Bounds on the magnetization curve of the spin-1/2 Heisenberg antiferromagnet on the bilayer star lattice, J = (1, 1, 1)

Spins 1/2 sit on the infinite bilayer star lattice. Its 2D cell has twelve sites (A1 to A12), and A5(0,−1) is A5 shifted by (0,−1) cells. Each cell's 24 bonds form three symmetry classes:
class 1, J₁ = 1: A1–A3, A1–A12, A2–A7, A2–A9, A3–A12, A4–A5, A4–A8, A5–A8, A6–A10, A6–A11, A7–A9, A10–A11 (in a layer, making triangles)
class 2, J₂ = 1: A1–A5(0,−1), A2–A6(0,−1), A3–A4, A7–A11(−1,0), A8–A12(1,0), A9–A10 (in a layer, making dimers)
class 3, J₃ = 1: A1–A2, A3–A9, A4–A10, A5–A6, A7–A12, A8–A11 (rungs, making dimers)
H = Σ J Sᵢ·Sⱼ − h Σ Sᶻᵢ counts each bond once, with ħ = 1. Bound the ground-state energy per site e at every h ≥ 0, and the field h* at which all spins become polarized.

Decimal bounds and ranges are rounded outwards (lower ends down, upper ends up). Gaps come from the rounded bounds.

Let c₁, c₂, c₃ be the mean of ⟨S·S⟩ over each class, and m that of ⟨Sᶻ⟩. Then e = c₁ + (1/2)c₂ + (1/2)c₃ − hm. A piece with total spin T has Tᶻ ≤ T, so any rising line under its levels, plotted against T, is an operator inequality in Tᶻ. Averaged over the piece's symmetry copies, it holds for these means in any state. S₁, S₂, … are a piece's spins as listed, and a sum of spins shares its letter with its quantum number.

The bond A1–A3 has levels −3/4, 1/4 at T = 0, 1, so c₁ ≥ max[−3/4, 2m − 3/4].
The bond A1–A5(0,−1) likewise gives c₂ ≥ max[−3/4, 2m − 3/4].
The bond A1–A2 likewise gives c₃ ≥ max[−3/4, 2m − 3/4].
(a) On the triangle {A1, A3, A12}, T = S₁+S₂+S₃ gives S₁·S₂ + S₁·S₃ + S₂·S₃ = (1/2)T(T+1) − 9/8. Its lowest level for each T is −3/4, 3/4 at T = 1/2, 3/2, and Tᶻ averages to 3m. So
  3c₁ ≥ max[−3/4, (9/2)m − 3/2].
(b) On the square {A1, A6(0,−1), A2, A5(0,−1)} (opposite corners first), K = S₁+S₂, L = S₃+S₄ and T = K+L give K·L = (1/2)T(T+1) − (1/2)L(L+1) − (1/2)K(K+1). Its lowest level for each T is −2, −1, 1 at T = 0, 1, 2, and Tᶻ averages to 4m. So
  2c₂ + 2c₃ ≥ max[−2, 4m − 2, 8m − 3].

Minimizing e under these, with c₁ ≤ 1/4, c₂ ≤ 1/4, c₃ ≤ 1/4 and |m| ≤ 1/2, gives a broken line:
h | optimal c₁, c₂, c₃ | optimal m | e ≥
0 to 1 | −1/4, −1/4, −3/4 | 0 | −3/4
1 to 5/2 | −1/4, −1/4, −5/12 | 1/6 | −7/12 − (1/6)h
5/2 to 7/2 | −1/8, −1/4, −1/4 | 1/4 | −3/8 − (1/4)h
above 7/2 | 1/4, 1/4, 1/4 | 1/2 | 1/2 − (1/2)h
As e is concave in h, and its slope is at least −1/2, only the corners need proof, each by a positive combination of the inequalities:
  h = 0: e = c₁ + (1/2)(c₂ + c₃) ≥ −1/4 − 1/2 = −3/4
  h = 1: e = c₁ + (1/2)(c₂ + c₃ − 2m) ≥ −1/4 − 1/2 = −3/4
  h = 5/2: e = (1/2)(2c₁ − 3m) + (1/2)(c₂ + c₃ − 2m) ≥ −1/2 − 1/2 = −1
  h = 7/2: e = (1/2)(c₂ − 2m) + (1/2)(c₃ − 2m) + (1/2)(2c₁ − 3m) ≥ −3/8 − 3/8 − 1/2 = −5/4

Trial states give upper bounds. In the cone state the spins have azimuth 0° at A1, 180° at A2, 120° at A3, 300° at A4, 180° at A5, 0° at A6, 60° at A7, 60° at A8, 300° at A9, 120° at A10, 240° at A11, 240° at A12 in every cell, and one polar angle θ. So e ≤ −(3/8) sin²θ + (1/2) cos²θ − (1/2)h cos θ, which is least at cos θ = (2/7)h, up to 1.
State 1 has each class-2 bond at its lowest level with T = Tᶻ = 0: c₁ = 0, c₂ = −3/4, c₃ = 0 and m = 0, so e ≤ −3/8.
State 2 has all spins up: c₁ = 1/4, c₂ = 1/4, c₃ = 1/4 and m = 1/2, so e ≤ 1/2 − (1/2)h.

The pieces are added one at a time below. Gaps are relative to 0.375, the size of the trial energy at h = 0. The last column is what the inequalities allow once e is at most the trial energy, before that is rounded.
h | e ≥ from bonds | with (a) | with (b) | e ≤ | gap | m over its saturated value
0 | −1.500 | −1.000 | −0.750 | −0.375 (state 1) | 100% | ≤ 0.50
0.5 | −1.500 | −1.000 | −0.750 | −0.392 (cone) | 95% | ≤ 0.58
1 | −1.500 | −1.000 | −0.750 | −0.446 (cone) | 81% | ≤ 0.65
1.5 | −1.500 | −1.000 | −0.834 | −0.535 (cone) | 80% | ≤ 0.72
2 | −1.500 | −1.000 | −0.917 | −0.660 (cone) | 69% | ≤ 0.79
2.5 | −1.500 | −1.084 | −1.000 | −0.821 (cone) | 48% | 0.09 to 0.86
3 | −1.500 | −1.167 | −1.125 | −1.017 (cone) | 29% | 0.26 to 0.93

Above h = 7/2 the lower bound equals the polarized state's energy, so h* ≤ 7/2 = 3.5. The cone is lower than that state up to h = 7/2. So h* = 7/2 exactly.